Is there a gap in a qubit chain with the move 011 ↔ 110?

Each site of an infinite chain has the states |0⟩, |1⟩, and H = Σhᵢ, where hᵢ acts on 3 consecutive sites as 3P₁ + P₂, with orthogonal projectors on
P₁: 2|011⟩ − 3|110⟩
P₂: the span of |001⟩, |111⟩
Bound Δ, the infimum of the positive spectrum over all finite defects and domain walls between zero-energy states.

All bounds are rounded outwards (lower ones down, upper ones up). The percentage width comes from the printed bounds, as does the percentage after “at least”, which is rounded down.

The moves conserve the count N(1). Up to period 3, the repeating patterns on which no term acts are 0 and 01.

Upper bounds. H maps a finite defect in such patterns only to other shapes and positions of it, and any positive level among these is at least Δ (z is the Bloch phase per step, tried at ±1). A search of hundreds of defects for low levels gave these examples:
- …000 11 000… only hops, in steps of 1. On it 13H = 52 − 18z − 18z⁻¹. At z = 1 this is 16/13.
- …000 1 000… cannot move. On it H = 1.

On 4 sites, h₁+h₂ splits the strings on which it acts into connected classes:
0001 (and 2 more with this spectrum): 1
0011 0110 1100: [[25,−18,0], [−18,39,−18], [0,−18,27]]/13, characteristic polynomial 169x³ − 1183x² + 2055x − 729, eigenvalues 0.477, 2.00, 4.52
0111 1101: [[25,−18], [−18,27]]/13, characteristic polynomial 13x² − 52x + 27, eigenvalues (26 − 5√13)/13, (26 + 5√13)/13
1011 1110: [[12,−18], [−18,40]]/13, characteristic polynomial 13x² − 52x + 12, eigenvalues (26 − 2√130)/13, (26 + 2√130)/13
1111: 2

On 5 sites, h₁+h₂+h₃ has these classes:
00001 (and 6 more with this spectrum): 1
00011 00110 01100 11000: [[25,−18,0,0], [−18,52,−18,0], [0,−18,39,−18], [0,0,−18,27]]/13, characteristic polynomial 169x⁴ − 1859x³ + 6463x² − 7977x + 2916, eigenvalues 0.639, 1.43, 3.41, 5.51
00111 01101 11001: [[38,−18,0], [−18,39,−18], [0,−18,40]]/13, characteristic polynomial (x − 3)(169x² − 1014x + 872), eigenvalues (39 − √649)/13, 3, (39 + √649)/13
01011 01110 11010: [[12,−18,0], [−18,52,−18], [0,−18,27]]/13, characteristic polynomial 169x³ − 1183x² + 1704x − 324, eigenvalues 0.224, 1.68, 5.09
01111 11011 11110: [[38,−18,0], [−18,39,−18], [0,−18,53]]/13, characteristic polynomial 169x³ − 1690x² + 4915x − 3774, eigenvalues 1.21, 3.46, 5.33
10011 10110 11100: [[25,−18,0], [−18,39,−18], [0,−18,40]]/13, characteristic polynomial 169x³ − 1352x² + 2887x − 1380, eigenvalues 0.671, 2.54, 4.79
10111 11101: [[25,−18], [−18,40]]/13, eigenvalues 1, 4
11111: 3

A short certificate, checked exactly, is M = 0.25{h₁,h₂} + 0.54{h₂,h₃} + 0.21{h₃,h₄} + 0.55{h₁,h₃} + 0.45{h₂,h₄} + {h₁,h₄} + ΣᵢΣ_P aᵢ(P) g(P) Pᵢ ≥ 0, where h = Σg(P) P:
projector | g | a₁, a₂, a₃, a₄ | g − Σa
P₁ | 3 | 0.53, 0.77, 0.68, 0.42 | 0.6
P₂ | 1 | 0.02, 0.01, 0.3, 0.07 | 0.6
The anticommutators have total weight 1 at each distance up to 3, as in H², and farther terms commute and have products ≥ 0. So the translates of M add up to at most H² − 0.6H, and Δ ≥ 0.6.

Lower bounds. Let εₘ be the least nonzero level of m consecutive terms with open ends. Terms more than 2 apart commute, so their products are ≥ 0, and ‖h‖ ≤ 3. Squaring the block and adding its translates, as Knabe did, then gives Δ ≥ (mεₘ − 2² × 3)/(m − 2), which no length below makes positive. More flexibly, a semidefinite program makes Σᵢⱼhᵢhⱼ/(m − |i − j|) − γΣhᵢ/m + Y⊗1 − 1⊗Y ≥ 0 on the block, where Y acts on the excited states of m − 1 terms, within each class of strings that they connect. Over all translates Y cancels and only distant products are missing, so H² ≥ γH and Δ ≥ γ.
m | largest matrix | εₘ ≥ | in the class of | unknowns in Y | γ | seconds
3 | 4 | 0.2238 | 01011 | 16 | 0.858 | 0.09
4 | 6 | 0.2889 | 101011 | 45 | 0.999999 | 0.2
5 | 10 | 0.2826 | 0101011 | – | not run | 0.04
6 | 15 | 0.2977 | 10101011 | – | not run | 0.07
7 | 21 | 0.2963 | 010101011 | – | not run | 0.1
8 | 35 | 0.2995 | 1010101011 | – | not run | 0.2
9 | 56 | 0.2992 | 01010101011 | – | not run | 0.3

What mattered at m = 4. Each version of that inequality is limited by a worst block state (uncertified), whose products at distance 0, 1, … add up to about the best γ, in units of its energy. With Y = 0 it has 5, 10, 45, 40% of its energy on successive terms, whereas Y forces equal shares.
version | % of its energy in the leading parts of h | products by distance | γ
Y = 0 | P₂: 50, P₁: 50 | 1.996, −1.348, −1.117, ≈0 | none
no products beyond distance 2 | P₂: 64, P₁: 36 | 1.720, −0.828, 0.007 | 0.899
full | P₂: 100 | 1.000, ≈0, ≈0, ≈0 | 0.999999

So 0.999999 ≤ Δ ≤ 1, a width of under 0.001% of the upper bound. The level ε₉ ≤ 0.2993, with ≈0, 1, <1, 2, 1, 11, 5, 54, 26% of its energy on successive terms, lies at least 70% below Δ: the ends put it inside the bulk gap.